Spectral gap of a quantum graph with 13 vertices and 19 wires

The wires are AB, BD, BE, BI, CL, FJ, KM of length 1; EH, GI, HI, JK of length 2; AC, AF, CG, DE, DG, EF, HJ, IK of length 4. The Hamiltonian is −d²/dx², with ψ continuous and outgoing slopes that add up to zero at each vertex, so λ₁ = 0. Bound the gap λ₂. Does deleting a wire raise it or lower it?

Bounds are rounded outwards (lower ones down, upper ones up). Percentages and ratios come from the printed bounds.

Cutting CL or KM disconnects the graph, so rearrangement compares it only with an interval of the same length 47 (Nicaise): λ₂ ≥ π²/2209 ≥ 0.00446.

From above, take ψ linear on each wire, with A = 2, B = 0, C = 11, D = 1, E = −2, F = −5, G = 5, H = −3, I = 0, J = −6, K = −7, L = 12, M = −7.

wire | ℓ | ∫ψ′² | ∫ψ | ∫ψ²
AB | 1 | 4 | 1 | 4/3
AC | 4 | 81/4 | 26 | 196
AF | 4 | 49/4 | −6 | 76/3
BD | 1 | 1 | 1/2 | 1/3
BE | 1 | 4 | −1 | 4/3
BI | 1 | 0 | 0 | 0
CG | 4 | 9 | 32 | 268
CL | 1 | 1 | 23/2 | 397/3
DE | 4 | 9/4 | −2 | 4
DG | 4 | 4 | 12 | 124/3
EF | 4 | 9/4 | −14 | 52
EH | 2 | 1/2 | −5 | 38/3
FJ | 1 | 1 | −11/2 | 91/3
GI | 2 | 25/2 | 5 | 50/3
HI | 2 | 9/2 | −3 | 6
HJ | 4 | 9/4 | −18 | 84
IK | 4 | 49/4 | −14 | 196/3
JK | 2 | 1/2 | −13 | 254/3
KM | 1 | 0 | −7 | 49
all | 47 | 187/2 | −1/2 | 3212/3

With its mean removed, λ₂ ≤ (187/2)/(3212/3 − (−1/2)²/47) = 52734/603853 ≤ 0.08733.

On all such functions, ∫ψ′² − 0.084∫ψ² has the diagonal (1.248, 3.888, 1.248, 1.248, 1.692, 1.248, 0.72, 1.026, 1.998, 1.554, 1.554, 0.972, 0.972) and the off-diagonals −1.014 for ℓ = 1, −0.528 for ℓ = 2 and −0.306 for ℓ = 4. Of its pivots 1.25, 3.06, 1.15, 0.907, 0.888, 0.899, 0.406, 0.521, −5.43, 0.987, 1.44, 0.107, 0.034, one is negative, so these functions' gap exceeds 0.084. The rest of a general ψ vanishes at the vertices, adds its energy without a cross term, and costs at least π²/16. By Cauchy–Schwarz, 1/λ₂ ≤ 1/0.084 + 16/π², so λ₂ ≥ 0.07393. Dividing the wires into equal elements, the same two arguments give:

length | nodes | lower | upper | width/upper | time
1 | 41 | 0.07935 | 0.08000 | 0.81% | 2 ms
1/2 | 88 | 0.07943 | 0.07960 | 0.21% | 5 ms
1/4 | 182 | 0.079459 | 0.079500 | 0.052% | 20 ms
1/8 | 370 | 0.079465 | 0.079476 | 0.014% | 0.1 s

On a wire of length ℓ, a solution of energy k² is fixed by its end values, which allows an exact count. The number of levels below k² is Σ⌊kℓ/π⌋ plus the number of negative Gaussian pivots of the vertex matrix with diagonal Σ cot kℓ and off-diagonals −1/sin kℓ.

Here every kℓ is below π, so only the pivots count.

k | pivots, A to M | count
0.28189 | 4.40, 10.9, 4.05, 3.19, 3.09, 3.09, 1.33, 1.68, −25.1, 3.44, 5.09, 0.347, 0.00042 | 1
0.2819 | 4.40, 10.9, 4.05, 3.19, 3.09, 3.09, 1.33, 1.68, −25.1, 3.44, 5.09, 0.347, −6.5×10⁻⁵ | 2

The count alone gives 0.0794619 ≤ λ₂ ≤ 0.0794677, and its lower bound is 18 times the first one. The elements' best lower bound is sharper, so in all 0.079465 ≤ λ₂ ≤ 0.0794677.

Deleting a wire removes both a connection and some length. The same count is repeated for each wire that lies on a loop.

deleted | trial ψ at its vertices | new λ₂ ≥ | new λ₂ ≤ | change of midpoint
AC | 2, 11 | 0.058404 | 0.058405 | −27%
AF | 2, −5 | 0.067460 | 0.067461 | −15%
IK | 0, −7 | 0.069298 | 0.069299 | −13%
CG | 11, 5 | 0.073952 | 0.073953 | −6.9%
GI | 5, 0 | 0.054490 | 0.054492 | −31%
DG | 1, 5 | 0.076475 | 0.076476 | −3.8%
DE | 1, −2 | 0.077842 | 0.077843 | −2.0%
EF | −2, −5 | 0.078591 | 0.078592 | −1.1%
HI | −3, 0 | 0.073911 | 0.073913 | −7.0%
HJ | −3, −6 | 0.081231 | 0.081232 | +2.2%
AB | 2, 0 | 0.059470 | 0.059471 | −25%
BE | 0, −2 | 0.071835 | 0.071836 | −9.6%
BD | 0, 1 | 0.076048 | 0.076049 | −4.3%
EH | −2, −3 | 0.078112 | 0.078113 | −1.7%
FJ | −5, −6 | 0.063677 | 0.063678 | −20%
JK | −6, −7 | 0.081928 | 0.081929 | +3.1%
BI | 0, 0 | 0.077889 | 0.077890 | −2.0%

Among these, the largest rise is 3.1%, for JK, and the largest fall is 31%, for GI.